A one-dimensional mixture of four Bose gases and one Fermi gas with contact repulsion

Spinless particles fill an infinite line, with ħ = 1, total density 1 and pair potentials λc δ(x − x′). We bound the ground-state energy per particle, E, at λ = 0.05, 0.1, 1 and 2.

Species | Density | Mass | c with A | c with B | c with C | c with D | c with E
A (boson) | 0.3 | 1 | 4 | 4 | 0 | 1 | 0
B (boson) | 0.4 | 1 | 4 | 8 | 4 | 4 | 7
C (boson) | 0.1 | 1 | 0 | 4 | 4 | 1 | 5
D (boson) | 0.1 | 1 | 1 | 4 | 1 | 4 | 2
E (fermion) | 0.1 | 1 | 0 | 7 | 5 | 2 | –

Bounds on E and e(γ) are rounded outwards (lower ones down, upper ones up). Gaps come from the printed numbers.

A Lieb–Liniger gas of density n, inverse mass μ and coupling g has the energy density μn³e(γ)/2, with γ = g/(μn). Here e rises from γ at weak coupling to π²/3, and is enclosed from its integral equation, at the unrounded γ. The lowest state of any symmetry is bosonic, so this is a lower bound for any set of species that share μ and g. Split H into such pieces, where the μ's of those that hold a species add to at most its 1/mass, and the g's of those that hold a pair to at most its λc. The pieces' energies add to a lower bound. Like fermions never meet, so their coupling counts as ∞.

λ | Piece | n | μ | g | γ | e(γ) ≥ | Energy
0.05 | BCDE | 0.7 | 0.12 | 0.05 | 0.595 | 0.4230 | 0.00871
0.05 | ABD | 0.8 | 0.16 | 0.05 | 0.391 | 0.2968 | 0.01216
0.05 | BCE | 0.6 | 0.2 | 0.1 | 0.833 | 0.5547 | 0.01198
0.05 | BDE | 0.6 | 0.1 | 0.05 | 0.833 | 0.5547 | 0.00599
0.05 | AB | 0.7 | 0.417 | 0.15 | 0.514 | 0.3744 | 0.02678
0.05 | CE | 0.2 | 0.11 | 0.05 | 2.27 | 1.141 | 0.00050
0.05 | D | 0.1 | 0.62 | 0.05 | 0.806 | 0.5405 | 0.00017
0.05 | E | 0.1 | 0.47 | ∞ | ∞ | 3.289 | 0.00077
So E ≥ 0.0670. Unused coupling: BC 0.05, BD 0.05, BE 0.15, CE 0.05.
0.1 | BCDE | 0.7 | 0.13 | 0.1 | 1.10 | 0.6866 | 0.01531
0.1 | ABD | 0.8 | 0.16 | 0.1 | 0.781 | 0.5271 | 0.02159
0.1 | BCE | 0.6 | 0.21 | 0.2 | 1.59 | 0.8973 | 0.02035
0.1 | BDE | 0.6 | 0.1 | 0.1 | 1.67 | 0.9283 | 0.01003
0.1 | AB | 0.7 | 0.392 | 0.3 | 1.09 | 0.6839 | 0.04598
0.1 | CE | 0.2 | 0.22 | 0.1 | 2.27 | 1.141 | 0.00100
0.1 | D | 0.1 | 0.61 | 0.1 | 1.64 | 0.9177 | 0.00028
0.1 | E | 0.1 | 0.34 | ∞ | ∞ | 3.289 | 0.00056
So E ≥ 0.1151. Unused coupling: BC 0.1, BD 0.1, BE 0.3, CE 0.1.
1 | BCDE | 0.7 | 0.15 | 1 | 9.52 | 2.275 | 0.0585
1 | ABD | 0.8 | 0.22 | 1 | 5.68 | 1.874 | 0.1055
1 | BCE | 0.6 | 0.13 | 2.1 | 26.9 | 2.853 | 0.0401
1 | BDE | 0.6 | 0.061 | 1 | 27.3 | 2.858 | 0.0188
1 | AB | 0.7 | 0.439 | 2.86 | 9.31 | 2.259 | 0.1701
1 | CE | 0.2 | 0.659 | 0.864 | 6.56 | 1.990 | 0.0052
1 | A | 0.3 | 0.341 | 0.14 | 1.37 | 0.8074 | 0.0037
1 | C | 0.1 | 0.061 | 0.036 | 5.90 | 1.905 | 0.0001
1 | D | 0.1 | 0.569 | 1 | 17.6 | 2.659 | 0.0008
So E ≥ 0.402. Unused coupling: AB 0.14, BB 0.04, BC 0.9, BD 1, BE 2.9, CE 1.036.
2 | BCDE | 0.7 | 0.17 | 2 | 16.8 | 2.635 | 0.0768
2 | ABD | 0.8 | 0.31 | 2 | 8.06 | 2.152 | 0.1708
2 | AB | 0.7 | 0.519 | 5.77 | 15.9 | 2.604 | 0.2318
2 | CE | 0.2 | 0.64 | 5.6 | 43.8 | 3.009 | 0.0077
2 | DE | 0.2 | 0.19 | 2 | 52.6 | 3.053 | 0.0023
2 | A | 0.3 | 0.171 | 0.23 | 4.48 | 1.678 | 0.0039
2 | B | 0.4 | 0.001 | 6.23 | 15600 | 3.288 | 0.0001
2 | C | 0.1 | 0.19 | 0.4 | 21.1 | 2.748 | 0.0003
2 | D | 0.1 | 0.33 | 2 | 60.6 | 3.083 | 0.0005
So E ≥ 0.494. Unused coupling: AB 0.23, BC 6, BD 4, BE 12, CE 2.4.

From above, a group of species shares one Lieb–Liniger wavefunction, with μ averaged over its particles and g over its pairs. Groups that overlap are independent, and add the mean field λc n n′ for each two of their species. Separate domains divide the line; n is then the density inside one, and its energy is weighted by its share.

λ | Group | Domain (share) | n | μ | g | γ | e(γ) ≤ | Energy
0.05 | A | 1 (0.47) | 30/47 | 1 | 0.2 | 0.313 | 0.2453 | 0.01499
0.05 | C | 1 (0.47) | 10/47 | 1 | 0.2 | 0.940 | 0.6095 | 0.00138
0.05 | D | 1 (0.47) | 10/47 | 1 | 0.2 | 0.940 | 0.6095 | 0.00138
0.05 | E | 1 (0.47) | 10/47 | 1 | ∞ | ∞ | 3.290 | 0.00745
0.05 | B | 2 (0.53) | 40/53 | 1 | 0.4 | 0.530 | 0.3843 | 0.04378
Mean field adds 0.01170, so E ≤ 0.0807.
0.1 | A | 1 (0.46) | 15/23 | 1 | 0.4 | 0.613 | 0.4336 | 0.02766
0.1 | C | 1 (0.46) | 5/23 | 1 | 0.4 | 1.84 | 0.9935 | 0.00235
0.1 | D | 1 (0.46) | 5/23 | 1 | 0.4 | 1.84 | 0.9935 | 0.00235
0.1 | E | 1 (0.46) | 5/23 | 1 | ∞ | ∞ | 3.290 | 0.00777
0.1 | B | 2 (0.54) | 20/27 | 1 | 0.8 | 1.08 | 0.6778 | 0.07438
Mean field adds 0.02391, so E ≤ 0.1385.
1 | A | 1 (0.48) | 0.625 | 1 | 4 | 6.40 | 1.972 | 0.1155
1 | CE | 1 (0.48) | 5/12 | 1 | ∞ | ∞ | 3.290 | 0.0571
1 | D | 1 (0.48) | 5/24 | 1 | 4 | 19.2 | 2.705 | 0.0059
1 | B | 2 (0.52) | 10/13 | 1 | 8 | 10.4 | 2.339 | 0.2768
Mean field adds 0.1250, so E ≤ 0.581.
2 | A | 1 (0.39) | 10/13 | 1 | 8 | 10.4 | 2.339 | 0.2076
2 | CE | 1 (0.39) | 20/39 | 1 | ∞ | ∞ | 3.290 | 0.0865
2 | BD | 2 (0.61) | 50/61 | 1 | 13.12 | 16.0 | 2.609 | 0.4382
So E ≤ 0.733.

Method | λ = 0.05 | λ = 0.1 | λ = 1 | λ = 2
E ≥, pieces of one species (0.04 s per λ) | 0.0294 | 0.0475 | 0.125 | 0.138
E ≥, pieces of up to two species (0.2 s) | 0.0556 | 0.0950 | 0.338 | 0.429
E ≥, pieces of up to three species (0.2 s) | 0.0654 | 0.1123 | 0.395 | 0.486
E ≥, pieces of up to four species (0.2 s) | 0.0670 | 0.1151 | 0.402 | 0.494
E ≥, pieces of up to five species (0.2 s) | 0.0670 | 0.1151 | 0.402 | 0.494
E ≤, all independent | 0.0890 | 0.1666 | 1.316 | 2.519
E ≤, one group | 1.6450 | 1.6450 | 1.645 | 1.645
E ≤, all apart | 0.1475 | 0.2450 | 0.956 | 1.208
E ≤, best grouping | 0.0807 | 0.1385 | 0.581 | 0.733
best gap/upper bound | 17% | 17% | 31% | 33%